Ground state of a quantum tree with six Dirichlet ends

The wires are AB, BE, GJ, HI, JK, KL, AO, FO, KO of length 1; AD, BC, DF, DG, FH, GO, HO, JO of length 2. On each, the Hamiltonian is −d²/dx². At an end marked O, ψ = 0. At the vertices A to L, ψ is continuous and its outgoing slopes add up to zero. Bound the lowest level λ₁.

Bounds are rounded outwards (lower ones down, upper ones up), and the tabulated energies are rounded up. Gaps come from the printed bounds.

The total length is 25, and cutting AB, BC, BE, HI or KL would isolate a part from O, so rearrangement onto an interval with one free end gives λ₁ ≥ π²/2500 ≥ 0.00394.

The torsion function w solves −w″ = 1. Its vertex values, named after the vertices, obey Σ(own − neighbour's)/ℓ = Σℓ/2, summed over a vertex's wires, of lengths ℓ:

5A − 2B − D = 4
−2A + 5B − C − 2E = 4
−B + C = 2
−A + 3D − F − G = 6
−2B + 2E = 1
−D + 4F − H = 5
−D + 4G − 2J = 5
−F + 4H − 2I = 5
−2H + 2I = 1
−2G + 5J − 2K = 4
−2J + 6K − 2L = 3
−2K + 2L = 1

So (A, B, C, D, E, F, G, H, I, J, K, L) = (520, 821, 993, 614, 864, 372, 434, 444, 487, 346, 259, 302)/86.

wire | ℓ | w, with x from the first end | maximum | ∫w | ∫w²
AB | 1 | 260/43 + 4x − x²/2 | 9.547 at B | 7.88 | 63.114
AD | 2 | 260/43 + 133x/86 − x²/2 | 7.242 at x = 133/86 | 13.85 | 96.192
BC | 2 | 821/86 + 2x − x²/2 | 11.547 at C | 21.76 | 237.453
BE | 1 | 821/86 + x − x²/2 | 432/43 at E | 9.88 | 97.634
DF | 2 | 307/43 − 35x/86 − x²/2 | 307/43 at D | 12.13 | 74.954
DG | 2 | 307/43 − 2x/43 − x²/2 | 307/43 at D | 12.85 | 83.371
FH | 2 | 186/43 + 61x/43 − x²/2 | 5.332 at x = 61/43 | 10.16 | 51.724
GJ | 1 | 217/43 − 45x/86 − x²/2 | 217/43 at G | 4.62 | 21.417
HI | 1 | 222/43 + x − x²/2 | 5.663 at I | 5.50 | 30.230
JK | 1 | 173/43 − 22x/43 − x²/2 | 173/43 at J | 3.60 | 13.052
KL | 1 | 259/86 + x − x²/2 | 151/43 at L | 3.34 | 11.211
AO | 1 | 260/43 − 477x/86 − x²/2 | 260/43 at A | 3.11 | 12.699
FO | 1 | 186/43 − 329x/86 − x²/2 | 186/43 at F | 2.25 | 6.606
GO | 2 | 217/43 − 131x/86 − x²/2 | 217/43 at G | 5.71 | 20.609
HO | 2 | 222/43 − 68x/43 − x²/2 | 222/43 at H | 5.83 | 21.478
JO | 2 | 173/43 − 87x/86 − x²/2 | 173/43 at J | 4.69 | 13.740
KO | 1 | 259/86 − 108x/43 − x²/2 | 3.012 at K | 1.59 | 3.283

For a positive function, the least value of −w″/w is a lower bound (Barta), so λ₁ ≥ 1/max w ≥ 0.08660. As a trial state, w gives λ₁ ≤ ∫w/∫w² ≈ 128.75/858.77, at most 0.1500.

Grounding one more vertex (ψ = 0 there) gives a lowest level of at most λ₂. The new torsion function peaks at 11/2 for A, 5.533 for B, 6.184 for C, 55/6 for D, 6.021 for E, 153/14 for F, 271/25 for G, 11.34 for H, 11.42 for I, 11.23 for J, 11.43 for K and 11.49 for L. With A grounded it has B = 7/2, C = 11/2, D = 23/5, E = 4, F = 18/5, G = 21/5, H = 24/5, I = 53/10, J = 18/5, K = 14/5, L = 33/10 and peaks at C, so Barta gives λ₂ ≥ 0.181.

The energy of w is 128.75/858.77 ≈ 0.1499, and its variance is 25/858.77 − 0.1499² ≈ 0.00664. Temple's bound is 0.1499 − 0.00664/(0.181 − 0.1499), which leaves nothing. Each further step solves −v″ = w and replaces w by v. The table gives its energy and variance, and Temple's bound both with λ₂ ≥ 0.181 and with λ₂ ≥ 0.243, which an exact count of levels proves.

step | upper | variance | lower, with 0.181 | with 0.243 | smaller gap/upper | time so far
1 | 0.1500 | 0.00664 | no bound | 0.0786 | 48% | <1 ms
2 | 0.13026 | 0.000867 | 0.1131 | 0.1225 | 6.0% | 3 ms
3 | 0.12502 | 0.000222 | 0.1210 | 0.1231 | 1.5% | 5 ms
4 | 0.12366 | 5.65×10⁻⁵ | 0.12267 | 0.12318 | 0.39% | 7 ms

With the bound on λ₂ at 1.97 times the last energy, this converges slowly. On a wire of length ℓ, a solution of energy k² is fixed by its end values, which allows an exact count. The number of levels below k² is Σ⌊kℓ/π⌋ plus the number of negative Gaussian pivots of the vertex matrix with diagonal Σ cot kℓ and off-diagonals −1/sin kℓ.

Here every kℓ is below π, so only the pivots count.

k | pivots, A to L | count
0.3509 | 6.65, 5.37, 0.736, 3.05, 0.088, 3.29, 2.30, 4.05, 0.644, 1.76, 3.38, 0.228 | 0
0.351 | 6.64, 5.37, 0.736, 3.05, 0.087, 3.28, 2.27, 4.04, 0.637, 1.64, 3.04, −0.054 | 1

The count alone gives 0.123130 ≤ λ₁ ≤ 0.123201. The iteration's best lower bound is sharper, so in all 0.12318 ≤ λ₁ ≤ 0.123201.